Sturm sequences for a spin 3 with anisotropy in a tilted field

A spin 3 has H = D(Sᶻ)² + bSᶻ − 2hSˣ. Enclose the two lowest levels E₀ and E₁ for
  (a) D = −1, b = −6, h = 3
  (b) D = −1, b = 8, h = 1
  (c) D = −1, b = 2, h = 1
  (d) D = 3, b = 2, h = 1

Bounds are rounded outwards (lower ones down, upper ones up), and square roots are rounded up. Percentages come from the rounded numbers as printed, and are rounded up.

(a) In the states with Sᶻ = k − 3, for k = 0 to 6, H is tridiagonal, and the squared element from k to k + 1 is cₖ = h²(k + 1)(6 − k). The diagonal is d = (9, 8, 5, 0, −7, −16, −27), and c = (54, 90, 108, 108, 90, 54). With √c ≤ (7.4, 9.5, 10.4, 10.4, 9.5, 7.4), Gershgorin gives E₀ ≥ −34.4. Gaussian elimination writes H − E as a sum of squares, weighted by the pivots q₀ = d₀ − E and qₖ₊₁ = dₖ₊₁ − E − cₖ/qₖ. By Sylvester's law of inertia, as many are negative as there are levels below E. They are exact fractions, shown rounded:
E | pivots (rounded) | levels below E
−31.8 | 40.80, 38.48, 34.46, 28.67, 21.03, 11.52, 0.11 | 0
−31.7 | 40.70, 38.37, 34.35, 28.56, 20.92, 11.40, −0.04 | 1
−20.7 | 29.70, 26.88, 22.35, 15.87, 6.89, −8.35, 0.16 | 1
−20.6 | 29.60, 26.78, 22.24, 15.74, 6.74, −8.75, −0.23 | 2
So −31.8 < E₀ < −31.7 and −20.7 < E₁ < −20.6. E₁ − E₀ is 11.1 to within 1.0%.

(b) The diagonal is d = (−33, −20, −9, 0, 7, 12, 15), and c = (6, 10, 12, 12, 10, 6). With √c ≤ (2.5, 3.2, 3.5, 3.5, 3.2, 2.5), Gershgorin gives E₀ ≥ −35.5.
E | pivots (rounded) | levels below E
−33.5 | 0.50, 1.50, 17.83, 32.83, 40.13, 45.25, 48.37 | 0
−33.4 | 0.40, −1.60, 30.65, 33.01, 40.04, 45.15, 48.27 | 1
−20.5 | −12.50, 0.98, 1.30, 11.24, 26.43, 32.12, 35.31 | 1
−20.4 | −12.60, 0.88, −0.01, 940.40, 27.39, 32.03, 35.21 | 2
So −33.5 < E₀ < −33.4 and −20.5 < E₁ < −20.4. E₁ − E₀ is 13 to within 0.8%.

(c) The diagonal is d = (−15, −8, −3, 0, 1, 0, −3), and c = (6, 10, 12, 12, 10, 6). With √c ≤ (2.5, 3.2, 3.5, 3.5, 3.2, 2.5), Gershgorin gives E₀ ≥ −17.5.
E | pivots (rounded) | levels below E
−15.9 | 0.90, 1.23, 4.79, 13.40, 16.00, 15.28, 12.51 | 0
−15.8 | 0.80, 0.30, −20.53, 16.38, 16.07, 15.18, 12.40 | 1
−9.2 | −5.80, 2.23, 1.72, 2.24, 4.85, 7.14, 5.36 | 1
−9.1 | −5.90, 2.12, 1.38, 0.38, −21.44, 9.57, 5.47 | 2
So −15.9 < E₀ < −15.8 and −9.2 < E₁ < −9.1. E₁ − E₀ is 6.7 to within 1.5%.

(d) The diagonal is d = (21, 8, 1, 0, 5, 16, 33), and c = (6, 10, 12, 12, 10, 6). With √c ≤ (2.5, 3.2, 3.5, 3.5, 3.2, 2.5), Gershgorin gives E₀ ≥ −7.
E | pivots (rounded) | levels below E
−4.2 | 25.20, 11.96, 4.36, 1.45, 0.93, 9.39, 36.56 | 0
−4.1 | 25.10, 11.86, 4.26, 1.28, −0.27, 57.50, 37.00 | 1
1.4 | 19.60, 6.29, −1.99, 4.63, 1.01, 4.70, 30.32 | 1
1.5 | 19.50, 6.19, −2.11, 4.17, 0.63, −1.50, 35.50 | 2
So −4.2 < E₀ < −4.1 and 1.4 < E₁ < 1.5. E₁ − E₀ is 5.6 to within 1.8%.